An entropy bound for a polygonal well

A particle in the plane has H = −∇² + N (ħ²/2m = 1), where N = max[−3x − y, 2x − y, 3y − x]. Enclose its lowest energy E₀.

Bounds are rounded outwards (lower ones down, upper ones up). Percentage gaps come from the rounded numbers as printed.

Cut the polygon N ≤ 1 into triangles from the origin. The polygon's sides are
  −3x − y = 1 from (−2/5, 1/5) to (0, −1): area 1/5, |∇N|² = 10
  2x − y = 1 from (0, −1) to (4/5, 3/5): area 2/5, |∇N|² = 5
  3y − x = 1 from (4/5, 3/5) to (−2/5, 1/5): area 1/5, |∇N|² = 10
So its area is A = 1/5 + 2/5 + 1/5 = 4/5, and |∇N|² has the mean μ = (2 + 2 + 2)/(4/5) = 15/2.

The logarithmic Sobolev inequality and Gibbs's principle give βE₀ ≥ 2 + ln(πβ/Z) for every β > 0, where Z = ∫exp(−βN) = 2A/β². The best β makes the right side 3. The logarithmic Sobolev bound is E₀ ≥ 3(π/(2eA))^(1/3) = 3(5π/(8e))^(1/3) > 2.69.

The state exp(−aN²/2) has the energy μa + √(π/(4a)). The best width of the trial state gives E₀ ≤ 3(πμ/16)^(1/3) = 3(15π/32)^(1/3) < 3.42.

So 2.69 ≤ E₀ ≤ 3.42, a gap of 21% of the upper bound. A grid gives about 2.89 (uncertified).